Local energies for atoms coupled to cavities on a graph of five sites and seven bonds

The bonds ⟨ij⟩ are 1–2, 1–3, 2–3, 2–4, 2–5, 3–4, 3–5. N bosonic excitations hop by −Σ t(bᵢ†bⱼ + bⱼ†bᵢ). On sites 1, 4 and 5 a two-level atom holds at most one, at energy δ, and elsewhere a cavity holds any number, at energy 0. Enclose the lowest eigenvalue E₀ for
  (a) N = 3; t = 1; δ = −1
  (b) N = 3; t = 1; δ = 0
  (c) N = 3; t = 2; δ = −1

Bounds are rounded outwards (lower ones down, upper ones up). Percentages come from the rounded numbers as printed.

(a) Use the symmetric wavefunction ψ of the N positions, labelled by the sites' occupations. A hop from a site with n bosons then carries a factor n. No off-diagonal element is positive, so by Perron–Frobenius some ground state is nonnegative and has every symmetry. Up to the site permutations (1 4 5), (1 4) and (2 3), the amplitudes (with their weights) are ψ₁ on 12000 (18), ψ₂ on 11100 (18), ψ₃ on 11010 (36), ψ₄ on 10011 (6), ψ₅ on 03000 (2), ψ₆ on 02100 (6). The weight w counts the configurations that share an amplitude, times N!/Π nᵢ!. H is symmetric for the squared norm Σ wψ², and ⟨H⟩ = Σ wψ(Hψ)/Σ wψ². On the amplitudes, H acts as
  (Hψ)₁ = −ψ₁ − 2ψ₂ − 4ψ₃ − ψ₅ − ψ₆
  (Hψ)₂ = −2ψ₁ − ψ₂ − 4ψ₃ − 2ψ₆
  (Hψ)₃ = −2ψ₁ − 2ψ₂ − 3ψ₃ − ψ₄
  (Hψ)₄ = −6ψ₃ − 3ψ₄
  (Hψ)₅ = −9ψ₁ − 3ψ₆
  (Hψ)₆ = −3ψ₁ − 6ψ₂ − ψ₅ − 2ψ₆
The row sums are −9, −9, −8, −9, −12, −12, so E₀ ≥ −12 (Gershgorin).

For any positive ψ, the lowest level is a weighted average of the entry-by-entry ratios Hψ/ψ, as the overlap of ψ with that nonnegative ground state shows. So the least ratio is a lower bound (Barta), while ⟨H⟩ is an upper bound. ψ = (4, 4, 3, 3, 6, 6) gives Hψ = (−36, −36, −28, −27, −54, −54), with ratios of about −9, −9, −9.33, −9, −9, −9. The least gives E₀ ≥ −28/3 ≥ −9.3334, and ⟨H⟩ = (−2592 − 2592 − 3024 − 486 − 648 − 1944)/(288 + 288 + 324 + 54 + 72 + 216) = −209/23 ≤ −9.0869.

ψ = (11, 11, 9, 9, 16, 16) gives Hψ = (−101, −101, −80, −81, −147, −147), with ratios of about −9.18, −9.18, −8.89, −9, −9.19, −9.19. The least gives E₀ ≥ −147/16 = −9.1875, and ⟨H⟩ = (−19998 − 19998 − 25920 − 4374 − 4704 − 14112)/(2178 + 2178 + 2916 + 486 + 512 + 1536) ≤ −9.0868.

ψ = (42, 42, 33, 33, 62, 62) gives Hψ = (−382, −382, −300, −297, −564, −564), with ratios of about −9.10, −9.10, −9.09, −9, −9.10, −9.10. The least gives E₀ ≥ −282/31 ≥ −9.0968, and ⟨H⟩ = (−288792 − 288792 − 356400 − 58806 − 69936 − 209808)/(31752 + 31752 + 39204 + 6534 + 7688 + 23064) ≤ −9.0899.

Hence −9.0968 ≤ E₀ ≤ −9.0899, a gap of 0.11% of the trial energy's depth below the best unsymmetrized configuration (at −3). Numerically (uncertified) E₀ ≈ −9.08999, so the lower bound has 99% of the slack.

(b) Now
  (Hψ)₁ = −2ψ₂ − 4ψ₃ − ψ₅ − ψ₆
  (Hψ)₂ = −2ψ₁ − 4ψ₃ − 2ψ₆
  (Hψ)₃ = −2ψ₁ − 2ψ₂ − ψ₃ − ψ₄
  (Hψ)₄ = −6ψ₃
  (Hψ)₅ = −9ψ₁ − 3ψ₆
  (Hψ)₆ = −3ψ₁ − 6ψ₂ − ψ₅ − 2ψ₆
The row sums are −8, −8, −6, −6, −12, −12, so E₀ ≥ −12.

ψ = (3, 3, 2, 2, 5, 5) gives Hψ = (−24, −24, −16, −12, −42, −42), with ratios −8, −8, −8, −6, −8.4, −8.4. The least gives E₀ ≥ −42/5 = −8.4, and ⟨H⟩ = (−1296 − 1296 − 1152 − 144 − 420 − 1260)/(162 + 162 + 144 + 24 + 50 + 150) = −1392/173 ≤ −8.0462.

ψ = (11, 11, 7, 6, 20, 20) gives Hψ = (−90, −90, −57, −42, −159, −159), with ratios of about −8.18, −8.18, −8.14, −7, −7.95, −7.95. The least gives E₀ ≥ −90/11 ≥ −8.1819, and ⟨H⟩ = (−17820 − 17820 − 14364 − 1512 − 6360 − 19080)/(2178 + 2178 + 1764 + 216 + 800 + 2400) ≤ −8.0700.

ψ = (49, 49, 31, 23, 87, 87) gives Hψ = (−396, −396, −250, −186, −702, −702), with ratios of about −8.08, −8.08, −8.06, −8.09, −8.07, −8.07. The least gives E₀ ≥ −186/23 ≥ −8.0870, and ⟨H⟩ = (−349272 − 349272 − 279000 − 25668 − 122148 − 366444)/(43218 + 43218 + 34596 + 3174 + 15138 + 45414) ≤ −8.0743.

Hence −8.0870 ≤ E₀ ≤ −8.0743, a gap of 0.16% of the trial energy's depth below the best unsymmetrized configuration (at 0). Numerically E₀ ≈ −8.0744, so the lower bound has over 99% of the slack.

(c) Now
  (Hψ)₁ = −ψ₁ − 4ψ₂ − 8ψ₃ − 2ψ₅ − 2ψ₆
  (Hψ)₂ = −4ψ₁ − ψ₂ − 8ψ₃ − 4ψ₆
  (Hψ)₃ = −4ψ₁ − 4ψ₂ − 4ψ₃ − 2ψ₄
  (Hψ)₄ = −12ψ₃ − 3ψ₄
  (Hψ)₅ = −18ψ₁ − 6ψ₆
  (Hψ)₆ = −6ψ₁ − 12ψ₂ − 2ψ₅ − 4ψ₆
The row sums are −17, −17, −14, −15, −24, −24, so E₀ ≥ −24.

ψ = (3, 3, 2, 2, 5, 5) gives Hψ = (−51, −51, −36, −30, −84, −84), with ratios −17, −17, −18, −15, −16.8, −16.8. The least gives E₀ ≥ −18, and ⟨H⟩ = (−2754 − 2754 − 2592 − 360 − 840 − 2520)/(162 + 162 + 144 + 24 + 50 + 150) = −2955/173 ≤ −17.0809.

ψ = (10, 10, 7, 6, 16, 16) gives Hψ = (−170, −170, −120, −102, −276, −276), with ratios of about −17, −17, −17.14, −17, −17.25, −17.25. The least gives E₀ ≥ −69/4 = −17.25, and ⟨H⟩ = (−30600 − 30600 − 30240 − 3672 − 8832 − 26496)/(1800 + 1800 + 1764 + 216 + 512 + 1536) ≤ −17.1001.

ψ = (34, 34, 24, 21, 55, 55) gives Hψ = (−582, −582, −410, −351, −942, −942), with ratios of about −17.12, −17.12, −17.08, −16.71, −17.13, −17.13. The least gives E₀ ≥ −942/55 ≥ −17.1273, and ⟨H⟩ = (−356184 − 356184 − 354240 − 44226 − 103620 − 310860)/(20808 + 20808 + 20736 + 2646 + 6050 + 18150) ≤ −17.1003.

Hence −17.1273 ≤ E₀ ≤ −17.1003, a gap of 0.19% of the trial energy's depth below the best unsymmetrized configuration (at −3). Numerically E₀ ≈ −17.1007, so the lower bound has 99% of the slack.